Two-sided bounds on the three lowest singlet M = 0⁻ levels of charges −1, −1, +4 with masses 1, 1, ∞ in a plane

Particles 1, 2 and 3 have charges −1, −1, +4 and masses 1, 1, ∞, and move in a continuous plane, with 1/r potentials. The first two are identical, with spin ½. With ħ = 1,
H = p₁²/2 + p₂²/2 − 4/r₁ − 4/r₂ + 1/r₁₂,
where r₁ and r₂ are measured from particle 3.
The singlet M = 0⁻ sector has angular momentum 0, odd parity under reflection and symmetry in the positions of 1 and 2. It has no s orbitals, so its continuum starts at E∞ = −32/9, the 2p energy of the pair (1, 3). Enclose its lowest levels E₁ ≤ E₂ ≤ E₃, relative to the binding energies Bₖ = E∞ − Eₖ.

Bounds and the final ranges are rounded outwards (lower ends down, upper ends up). Gaps, shortfalls and percentages in the text come from the printed numbers, unless stated otherwise.

Dropping the repulsion. Removing the positive term 1/r₁₂ lowers every level and leaves the hydrogenic energies −8/(n₁ − ½)² − 8/(n₂ − ½)², of which those with both particles above 2p lie in the continuum. So E₁ ≥ −4.8356 (2p3p), E₂ ≥ −4.2087 (2p4p), E₃ ≥ −3.9507 (2p5p) and E₄ ≥ −3.8201 (2p6p). These products are symmetrized and coupled to M = 0⁻. The radial functions begin 2p ∝ r exp(−(8/3)r), 3p ∝ r(1 − 1.07r) exp(−1.6r), 4p ∝ r(1 − 1.52r + 0.435r²) exp(−(8/7)r), 5p ∝ r(1 − (16/9)r + 0.790r² − 0.0936r³) exp(−(8/9)r) and 6p ∝ r(1 − 1.94r + 1.06r² − 0.205r³ + 0.0124r⁴) exp(−(8/11)r).

Bazley's projection. Part of the repulsion can be put back: summed over the lowest j of these states, Cauchy–Schwarz gives 1/r₁₂ ≥ Σ |m⟩(D⁻¹)ₘₙ⟨n| with Dₘₙ = ⟨m|r₁₂|n⟩. For 2p3p, 2p4p, 2p5p and 2p6p,
D ≈ [2.42, −0.636, −0.257, −0.153; −0.636, 4.58, −1.23, −0.492; −0.257, −1.23, 7.55, −1.97; −0.153, −0.492, −1.97, 11.3],
D⁻¹ ≈ [0.436, 0.0701, 0.0299, 0.0142; 0.0701, 0.243, 0.0471, 0.0197; 0.0299, 0.0471, 0.149, 0.0284; 0.0142, 0.0197, 0.0284, 0.0945],
whose diagonal keeps 92%, 90%, 87% and 79% of their mean repulsions 0.472, 0.271, 0.172 and 0.119. Adding such a matrix, unrounded, to the j energies and diagonalizing gives the bounds below, for some of the j tried. States left out keep their energies, and are named in brackets where they set a bound.
j | up to | E₁ ≥ | E₂ ≥ | E₃ ≥ | E₄ ≥
1 | 2p3p | −4.4221 | −4.2087 (2p4p) | −3.9507 (2p5p) | −3.8201 (2p6p)
2 | 2p4p | −4.4147 | −3.9740 | −3.9507 (2p5p) | −3.8201 (2p6p)
3 | 2p5p | −4.4126 | −3.9721 | −3.8201 (2p6p) | −3.7979
4 | 2p6p | −4.4116 | −3.9711 | −3.8009 | −3.7450 (2p7p)
5 | 2p7p | −4.4111 | −3.9705 | −3.8005 | −3.7169
9 | 2p11p | −4.4104 | −3.9697 | −3.7999 | −3.7166

Temple and Lehmann. Take the bound on E₄ as ρ = −3.7166. No level lies between E₃ and ρ, so (H − E₃)(H + 3.7166) ≥ 0. Any ψ with ⟨H⟩ < −3.7166 and variance σ² then gives E₃ ≥ ⟨H⟩ − σ²/(−3.7166 − ⟨H⟩). Temple's bound uses the third Rayleigh–Ritz function, and Lehmann's the function that maximizes the right-hand side, among
ψ = AP(Ω) exp(−2.67r₁ − 0.67r₂) + AP(Ω − 2) exp(−3.1r₁ − 3.1r₂) + (1 ↔ 2),
where A = x₁y₂ − y₁x₂, and each P(n) is any polynomial of degree n in r₁, r₂, r₁₂ (absent for n < 0). For φ = A exp(−2.67r₁ − 0.67r₂), with θᵢ the angle at particle i,
Hφ/φ ≈ −3.7889 + 0.005/r₁ − 2.995/r₂ + 1/r₁₂,
[H, r₁₂]φ/φ ≈ −3/r₁₂ + 2.67 cos θ₁ + 0.67 cos θ₂,
so a factor 1 + (1/3)r₁₂ cancels φ's pole at r₁₂ = 0. In ψ the exchange term adds a node there, which changes that factor to 1 + 0.2r₁₂. The table gives the Ritz upper bound, that function's variance, the two lower bounds, and the gap from Lehmann to Ritz.
Ω | terms | Ritz | σ² | Temple | Lehmann | gap/B₃ | seconds
1 | 4 | −0.93 | 3.61 | – | – | – | 0.08
2 | 10 | −3.66 | 0.634 | – | – | – | 0.1
3 | 21 | −3.7942 | 0.00243 | −3.826 | −3.7970 | 0.012 | 0.3
4 | 38 | −3.79489 | 1.16e-4 | −3.7964 | −3.79528 | 0.0016 | 0.4
5 | 63 | −3.794908 | 1.23e-5 | −3.79507 | −3.794968 | 2.5e-4 | 0.7
7 | 142 | −3.79490879 | 1.15e-7 | −3.7949103 | −3.79490936 | 2.4e-6 | 2
9 | 270 | −3.7949087976 | 8.68e-10 | −3.794908809 | −3.7949088035 | 2.5e-8 | 6
Up to Ω = 2 the Ritz value exceeds −3.7166, so no lower bound is given. At Ω = 3, by the unrounded values, Lehmann gives up about 4.3e-4 in ⟨H⟩ to cut σ² from 0.00243 to 2.42e-4. Interval arithmetic certifies −3.7949088035 ≤ E₃ ≤ −3.7949087976, and the upper bound gives the scale B₃ ≈ 0.2394.

A certificate of 10 terms:
ψ = (1 − 2.078r₂ − 0.1113r₁₂ + 0.9335r₂² + 0.02926r₁₂² − 0.1166r₂³ − 0.002727r₁₂³ + 0.002652r₂⁴ + 0.00009629r₂r₁₂³) A exp(−2.67r₁ − 0.67r₂) + (0.2172r₂r₁₂) A exp(−3.1r₁ − 3.1r₂) + (1 ↔ 2)
has ⟨H⟩ ≈ −3.79483 and σ² ≈ 2.18e-4. Subtracting 2.18e-4/0.07823 gives E₃ ≥ −3.7977, which is 0.012 B₃ short of the upper bound. Refitting without each term in turn, with unrounded coefficients, multiplies the shortfall by 3.7, 4.7, 2.8, 4.1, 2.0, 2.6, 1.4, 1.3, 1.1, 1.2.

What mattered for E₃. With the space at Ω = 5 restricted in one way at a time, the unrounded bounds lie this far from the unrounded Ritz value at Ω = 9, in units of B₃:
restriction | terms | Ritz above | Lehmann below
full space | 63 | 2.5e-6 | 2.4e-4
without exp(−3.1r₁ − 3.1r₂) | 56 | 8.9e-6 | 6.6e-4
no r₁₂ in P | 25 | 6.9e-4 | 0.020
even powers of r₁₂ in P | 39 | 1.3e-4 | 0.011
P linear in r₁₂ | 42 | 8.2e-6 | 0.0013
P quadratic in r₁₂ | 53 | 2.6e-6 | 2.8e-4
exact cusps for each exponential | 41 | 6.1e-4 | 0.016

Level 2. The lower bound on E₃, rounded down, now serves as ρ = −3.795, with
ψ = AP(Ω) exp(−2.67r₁ − 1.1r₂) + AP(Ω − 2) exp(−3.1r₁ − 3.1r₂) + (1 ↔ 2). Its first term has Hφ/φ ≈ −4.16945 + 0.005/r₁ − 2.35/r₂ + 1/r₁₂.
Ω | terms | Ritz | σ² | Temple | Lehmann | gap/B₂ | seconds
1 | 4 | −3.54 | 1.89 | – | – | – | 0.07
2 | 10 | −3.946 | 0.0376 | −4.20 | −4.006 | 0.15 | 0.1
3 | 21 | −3.9604 | 0.00251 | −3.976 | −3.9616 | 0.0030 | 0.2
4 | 38 | −3.961001 | 1.211e-4 | −3.96174 | −3.961045 | 1.1e-4 | 0.3
5 | 63 | −3.9610137 | 2.40e-6 | −3.961029 | −3.9610173 | 8.9e-6 | 0.5
7 | 142 | −3.961013894 | 1.78e-8 | −3.96101401 | −3.961013956 | 1.5e-7 | 1
Up to Ω = 1 the Ritz value exceeds −3.795, so no lower bound is given. At Ω = 2, by the unrounded values, Lehmann gives up about 0.0060 in ⟨H⟩ to cut σ² from 0.0376 to 0.00950. So −3.961013956 ≤ E₂ ≤ −3.961013894, and the upper bound gives the scale B₂ ≈ 0.4055.

A certificate of 9 terms:
ψ = (1 − 1.56r₂ − 0.0688r₁₂ + 0.311r₂² + 0.0324r₁r₂ − 0.0514r₁r₁₂ + 0.00345r₂r₁₂² + 0.00523r₁r₁₂² + 0.0111r₂⁴) A exp(−2.67r₁ − 1.1r₂) + (1 ↔ 2)
has ⟨H⟩ ≈ −3.96078 and σ² ≈ 2.90e-4. Subtracting 2.90e-4/0.16578 gives E₂ ≥ −3.9626, which is 0.0039 B₂ short of the upper bound. Refitted without each term in turn, the shortfall grows by factors of 13, 17, 6.9, 7.2, 1.7, 1.9, 3.6, 1.6, 27.

Uncertified moments of three trial functions for E₂, where a cusp is the mean logarithmic slope of ψ/A at contact:
function | Ritz, Ω = 2 | Lehmann, Ω = 2 | Ritz, Ω = 7
⟨r₁⟩ = ⟨r₂⟩ | 2.727 | 2.621 | 3.105
⟨r₁₂⟩ | 4.796 | 4.590 | 5.533
⟨1/r₁₂⟩ | 0.2625 | 0.2836 | 0.2241
cusp in r₁ (Kato's value: −8/3) | −2.722 | −2.674 | −2.667

Level 1. The lower bound on E₂, rounded down, now serves as ρ = −3.962, with
ψ = AP(Ω) exp(−2.67r₁ − 1.6r₂) + AP(Ω − 2) exp(−3.1r₁ − 3.1r₂) + (1 ↔ 2). Its first term has Hφ/φ ≈ −4.84445 + 0.005/r₁ − 1.6/r₂ + 1/r₁₂.
Ω | terms | Ritz | σ² | Temple | Lehmann | gap/B₁ | seconds
0 | 1 | −4.0029 | 2.05 | −55 | −55 | 61 | 0.03
1 | 4 | −4.3793 | 0.0613 | −4.53 | −4.422 | 0.051 | 0.05
2 | 10 | −4.3923 | 0.00285 | −4.3990 | −4.3934 | 0.0013 | 0.06
3 | 21 | −4.392757 | 1.06e-4 | −4.39301 | −4.392784 | 3.2e-5 | 0.2
5 | 63 | −4.39276483 | 3.89e-7 | −4.39276574 | −4.39276528 | 5.4e-7 | 0.4
7 | 142 | −4.392764840 | 9.65e-9 | −4.392764863 | −4.392764854 | 1.7e-8 | 1
At Ω = 2, by the unrounded values, Lehmann gives up about 0.0011 in ⟨H⟩ to cut σ² from 0.00285 to 9.18e-4. So −4.392764854 ≤ E₁ ≤ −4.392764840, and the upper bound gives the scale B₁ ≈ 0.8372.

A certificate of 8 terms:
ψ = (r₂ + 0.91r₁ + 0.67r₂² − 0.56r₁r₂ + 0.27r₂r₁₂ + 0.35r₁r₁₂ + 0.12r₂³ − 0.029r₂r₁₂²) A exp(−2.67r₁ − 1.6r₂) + (1 ↔ 2)
has ⟨H⟩ ≈ −4.3921608 and σ² ≈ 4.857e-4. Subtracting 4.857e-4/0.4301608 gives E₁ ≥ −4.39329, which is 6.3e-4 B₁ short of the upper bound. Refitted without each term in turn, the shortfall grows by factors of 5.6, 4.6, 3.2, 7.1, 14, 5.9, 2.1, 3.3.

Where the slack in E₁ is. By quadrature, each range of the larger distance holds these shares of the Ritz function's probability and variance:
max(r₁, r₂) | probability at Ω = 5 | σ² at Ω = 2 | σ² at Ω = 5
below 0.3 | < 0.1% | 3.7% | 2.2%
0.3 to 0.9 | 0.3% | 44.8% | 20.1%
0.9 to 3 | 68.1% | 37.1% | 68.9%
3 to 7 | 31.5% | 14.2% | 8.4%
above 7 | 0.1% | 0.2% | 0.4%

Bazley's slack. At j = 9, with an eigenvector of about 0.987 2p3p − 0.16 2p4p − 0.040 2p5p − 0.019 2p6p + …, the bound E₁ ≥ −4.4104 falls short of the best upper bound by 0.021 B₁. By the unrounded bounds, adding the single state 3p4p recovers 0.031% of the shortfall and 3d4d 6.5%. These gains needn't add, and these states together recover 6.5%.

What follows. Far out, the outer particle feels −3/r, so B = 4.5/ν² defines an effective quantum number ν. The last 3 columns show how far each lower bound falls short of the best upper one, divided by that level's scale.
k | Bₖ | ν | no repulsion | Bazley | Lehmann
1 | 0.837209284 to 0.837209299 | 2.318 to 2.319 | 0.53 | 0.021 | 1.7e-8
2 | 0.405458338 to 0.405458401 | 3.331 to 3.332 | 0.61 | 0.021 | 1.5e-7
3 | 0.2393532420 to 0.2393532480 | 4.335 to 4.336 | 0.65 | 0.021 | 2.5e-8